Masses 1, 10 and 10 with charges 1, 2 and 2 in a 2D trap, at coupling 0.2

In the 2D continuum (ħ = 1), with no exchange symmetry imposed,
H = p₁²/2 + p₂²/20 + p₃²/20 + r₁²/2 + r₂² + r₃² + 0.4/r₁₂ + 0.4/r₁₃ + 0.8/r₂₃.
Bound the lowest energy E.

Final and intermediate bounds are rounded outwards (lower ones down, upper ones up), with their coefficients rounded in the safe direction. Gaps come from the printed bounds.

1. No repulsion. Dropping the positive repulsion leaves independent oscillators, so E ≥ (1 + √5/5 + √5/5) ≥ 1.894.

2. Tangents. By convexity in r², g/r ≥ 3g/(2d) − gr²/(2d³):
d = 1.3: 0.4/r₁₂ ≥ 0.4615 − 0.183r₁₂²/2
d = 1.3: 0.4/r₁₃ ≥ 0.4615 − 0.183r₁₃²/2
d = 1: 0.8/r₂₃ ≥ 1.2 − 0.8r₂₃²/2
The potential is then at least 2.123 + Σ Kᵢⱼrᵢ·rⱼ/2, with K = [0.634, 0.183, 0.183; 0.183, 1.017, 0.8; 0.183, 0.8, 1.017].

3. A sum of squares. For symmetric B and the mass matrix M, Σ ‖(∇ⱼ + (Br)ⱼ)ψ‖²/(2mⱼ) ≥ 0 says that the kinetic energy plus r·BM⁻¹Br/2 is at least Σ Bᵢᵢ/mᵢ. B = [0.79, 0.15, 0.15; 0.15, 2.83, 1.37; 0.15, 1.37, 2.83] leaves
K − BM⁻¹B = [0.0054, 0.0015, 0.0015; 0.0015, 0.00592, 0.00208; 0.0015, 0.00208, 0.00592],
which is diagonally dominant, hence nonnegative. Dropping it, E ≥ 2.123 + (0.79 + 2.83/10 + 2.83/10) = 3.479.

4. A Gaussian trial state. In exp(−r·Cr/20), ⟨pᵢ²⟩ = Cᵢᵢ/10, and each Cartesian component has the covariance 5C⁻¹. A component of rᵢⱼ has the variance σ² = 5(C⁻¹ᵢᵢ + C⁻¹ⱼⱼ − 2C⁻¹ᵢⱼ), and ⟨1/rᵢⱼ⟩ = √(π/2)/σ. Take C = [7, 2, 2; 2, 27, 14; 2, 14, 27], whose leading minors are 7, 185, 3627, with C⁻¹ = [533, −26, −26; −26, 185, −94; −26, −94, 185]/3627.
Kinetic energy: 0.05(7 + 27/10 + 27/10) = 0.62
Trap: 5(533 + 2·185 + 2·185)/3627 ≤ 1.7549
Repulsion: √(362.7π)·(0.4/√770 + 0.4/√770 + 0.8/√558) ≤ 2.1164
So E ≤ 0.62 + 1.7549 + 2.1164 ≤ 4.492.

Result: 3.479 ≤ E ≤ 4.492. The gap is 39.0% of the trial energy's rise above step 1, 2.598.

Second case. With no exchange symmetry imposed,
H = p₁²/2 + p₂²/20 + p₃²/20 + r₁²/2 + r₂² + r₃² + 1/r₁₂ + 1/r₁₃ + 2/r₂₃.

1. No repulsion. As in the last case.

2. Tangents. By convexity in r², g/r ≥ 3g/(2d) − gr²/(2d³):
d = 1.5: 1/r₁₂ ≥ 1 − 0.297r₁₂²/2
d = 1.54: 1/r₁₃ ≥ 0.9740 − 0.274r₁₃²/2
d = 1.4: 2/r₂₃ ≥ 2.1428 − 0.729r₂₃²/2
The potential is then at least 4.1168 + Σ Kᵢⱼrᵢ·rⱼ/2, with K = [0.429, 0.297, 0.274; 0.297, 0.974, 0.729; 0.274, 0.729, 0.997].

3. A sum of squares. B = [0.64, 0.29, 0.26; 0.29, 2.73, 1.18; 0.26, 1.18, 2.81] leaves
K − BM⁻¹B = [0.00423, 0.00155, 0.00032; 0.00155, 0.00537, −0.00012; 0.00032, −0.00012, 0.00055],
which is diagonally dominant, hence nonnegative. Dropping it, E ≥ 4.1168 + (0.64 + 2.73/10 + 2.81/10) ≥ 5.310.

4. A Gaussian trial state. Take C = [7, 3, 2; 3, 24, 15; 2, 15, 27], whose leading minors are 7, 159, 2802, with C⁻¹ = [423, −51, −3; −51, 185, −99; −3, −99, 159]/2802.
Kinetic energy: 0.05(7 + 24/10 + 27/10) = 0.605
Trap: 5(423 + 2·185 + 2·159)/2802 ≤ 1.9826
Repulsion: √(280.2π)·(1/√710 + 1/√588 + 2/√542) ≤ 4.8859
So E ≤ 0.605 + 1.9826 + 4.8859 ≤ 7.474.

Result: 5.310 ≤ E ≤ 7.474. The gap is 38.8% of the trial energy's rise above step 1, 5.58.

Third case. With no exchange symmetry imposed,
H = p₁²/2 + p₂²/20 + p₃²/20 + r₁²/2 + r₂² + r₃² + 2/r₁₂ + 2/r₁₃ + 4/r₂₃.

1. No repulsion. As in the last case.

2. Tangents. By convexity in r², g/r ≥ 3g/(2d) − gr²/(2d³):
d = 1.91: 2/r₁₂ ≥ 1.5706 − 0.288r₁₂²/2
d = 3.4: 2/r₁₃ ≥ 0.8823 − 0.051r₁₃²/2
d = 1.7: 4/r₂₃ ≥ 3.5294 − 0.815r₂₃²/2
The potential is then at least 5.9823 + Σ Kᵢⱼrᵢ·rⱼ/2, with K = [0.661, 0.288, 0.051; 0.288, 0.897, 0.815; 0.051, 0.815, 1.134].

3. A sum of squares. B = [0.8, 0.27, 0.01; 0.27, 2.44, 1.49; 0.01, 1.49, 3.01] leaves
K − BM⁻¹B = [0.0137, 0.00463, −0.00024; 0.00463, 0.00673, 0.00025; −0.00024, 0.00025, 0.00588],
which is diagonally dominant, hence nonnegative. Dropping it, E ≥ 5.9823 + (0.8 + 2.44/10 + 3.01/10) ≥ 7.327.

4. A Gaussian trial state. Take C = [8, 3, 0; 3, 24, 16; 0, 16, 30], whose leading minors are 8, 183, 3442, with C⁻¹ = [464, −90, 48; −90, 240, −128; 48, −128, 183]/3442.
Kinetic energy: 0.05(8 + 24/10 + 30/10) = 0.67
Trap: 5(464 + 2·240 + 2·183)/3442 ≤ 1.9030
Repulsion: √(344.2π)·(2/√884 + 2/√551 + 4/√679) ≤ 10.0617
So E ≤ 0.67 + 1.9030 + 10.0617 ≤ 12.635.

Result: 7.327 ≤ E ≤ 12.635. The gap is 49.4% of the trial energy's rise above step 1, 10.741.